Pairing of 25 active spin-½ fermions in momentum shells of a periodic square: quasi-spin bounds

Above three frozen levels, the model keeps three levels at ε = 0, 1, 4 (in model units), with room for 4, 8, 4 time-reversed pairs. Of the 25 spin-½ fermions, one in level 2 stays unpaired (seniority 1), and its fixed energy 1 is left out. With p_j pairs in level j, and S₊ = Σ S_j₊ creating a pair in any state,
H = 2 p₂ + 8 p₃ − G S₊S₋, G = 1.5.
Bound the lowest energy E in this sector.

Bounds are rounded outwards (lower ones down, upper ones up), and the terms that go into them to the safe side. Gaps come from the printed numbers, unless stated otherwise.

Blocking leaves Ω = 4, 7, 4 places for 12 pairs. The levels are quasi-spins 2, 7/2, 2, with S_j₊S_j₋ = p_j(Ω_j − p_j + 1). The Fermi sea p = (4, 7, 1) gives E ≤ 22 − 1.5·(4·1 + 7·1 + 1·4) = −0.5. The total quasi-spin is ≤ 15/2, so its Casimir gives S₊S₋ ≤ 12·4 = 48 and E ≥ 22 − 1.5·48 = −50. The state φ that attains 48 fills each level to 4/5, and has energy (4/5)·46 − 72 ≤ −35.2.

Cauchy–Schwarz. Here the hole ordering S₊S₋ = S₋S₊ + 9 does better. With weights w = 0.29, 0.41, 0.3 of sum 1, S₋S₊ ≤ Σ S_j₋S_j₊/w_j, so H ≥ Σ f_j(p_j) − 13.5 with convex f_j:
f₁ = −(1.5/0.29)(p + 1)(4 − p), increments −10.3, 0, 10.3, 20.7
f₂ = 2 p − (1.5/0.41)(p + 1)(7 − p), increments −16.3, −9.0, −1.7, 5.7, 13.0, 20.3, 27.6
f₃ = 8 p − (1.5/0.3)(p + 1)(4 − p), increments −2.0, 8.0, 18.0, 28.0
The 12 smallest increments end at 20.3 (next: 20.7) and give p = (3, 6, 3), so E ≥ −20.69 − 13.61 + 4 − 13.5 ≥ −43.8.

Schur complement. The state φ draws 12 of 15 places without replacement, so its energy variance is (12·3/14)·[284/15 − (46/15)²] ≤ 24.51. Orthogonal to φ the quasi-spin is ≤ 13/2, so S₊S₋ ≤ 11·3 and H ≥ 22 − 1.5·33 = −27.5. The lower root of (−35.2 − E)(−27.5 − E) = 24.51 gives E ≥ −37.63.

Two-level pieces. Write H as a sum of two pieces, each with one step of the spectrum and a share of G, so that E is at least the sum of their minima. With q pairs above level k, a piece is tridiagonal in q, for two quasi-spins that Perron–Frobenius makes maximal.
k | piece | quasi-spins | q | lowest ≥
1 | 2 q − 0.315 S₊S₋ | 2, 11/2 | 8 to 11 | 2.112
2 | 6 q − 1.185 S₊S₋ | 11/2, 2 | 1 to 4 | −38.805
Piece 1 has diagonal (4.66, 7.605, 11.81, 17.275) and off-diagonal −0.315·(√108, √120, √66). Shifted by −2.112, its pivots are 2.55, 1.29, 0.448, 0.54 > 0.
Piece 2 has diagonal (−11.775, −18.81, −21.105, −18.66) and off-diagonal −1.185·(√66, √120, √108). Shifted by 38.805, its pivots are 27.0, 16.6, 7.53, 0.00018 > 0.
Summing both, E ≥ −36.693.

Barta. No off-diagonal element of H is positive, so E is at least the least local energy Hψ/ψ of any ψ > 0. With the amplitude Π x_j^p_j on each placement of the 12 pairs, Hψ/ψ = Σ 2ε_j p_j − G[12 + (Σ p_j/x_j)(Σ (Ω_j − p_j) x_j)]. For x = 1, 0.923, 0.693, the five lowest of the 10 fillings p and the highest are
(4, 7, 1): 22 − 1.5·(12 + 13.027·2.079) ≥ −36.625
(1, 7, 4): 46 − 1.5·(12 + 14.356·3) ≥ −36.602
(4, 4, 4): 40 − 1.5·(12 + 14.1058·2.769) ≥ −36.589
(2, 6, 4): 44 − 1.5·(12 + 14.27255·2.923) ≥ −36.578
(3, 5, 4): 42 − 1.5·(12 + 14.1892·2.846) ≥ −36.574
(2, 7, 3): 38 − 1.5·(12 + 13.913·2.693) ≥ −36.202
So E ≥ −36.625.

The projected BCS state (S₁₊ + 0.92 S₂₊ + 0.69 S₃₊)¹²|blocked⟩/12! has a squared norm of about 18.6, the t¹² coefficient of (1 + t)⁴ (1 + 0.8464 t)⁷ (1 + 0.4761 t)⁴. It has ⟨p⟩ ≈ 3.39, 5.76, 2.85 and, from unrounded values, Σ 2ε_j⟨p_j⟩ ≤ 34.3471 and ⟨S₊S₋⟩ ≥ 47.14304, so E ≤ 34.3471 − 1.5·47.14304 ≤ −36.367. Barta's least and greatest local energies Hψ/ψ for a converged ψ > 0 (10 components, 10 ms) give −36.369 ≤ E ≤ −36.368, with ⟨p⟩ ≈ 3.39, 5.75, 2.86. That upper bound is a gain of 35.868 on the sea, of which this projected state misses 0.0028%.

The column G = 1.5 gives the gap from each lower bound above to −36.368, as a share of that gain. The other two use their own gains, and retuned, unrounded bounds.
method | G = 0.375 | G = 1.5 | G = 6 | time
Casimir | 338% | 38% | 7.9% | <1 ms
Cauchy–Schwarz | 28% | 21% | 17% | 30 ms
Schur | 216% | 3.5% | 0.026% | <1 ms
two-level pieces | 15% | 0.91% | 0.046% | 7 ms
Barta | 26% | 0.72% | 0.027% | 10 ms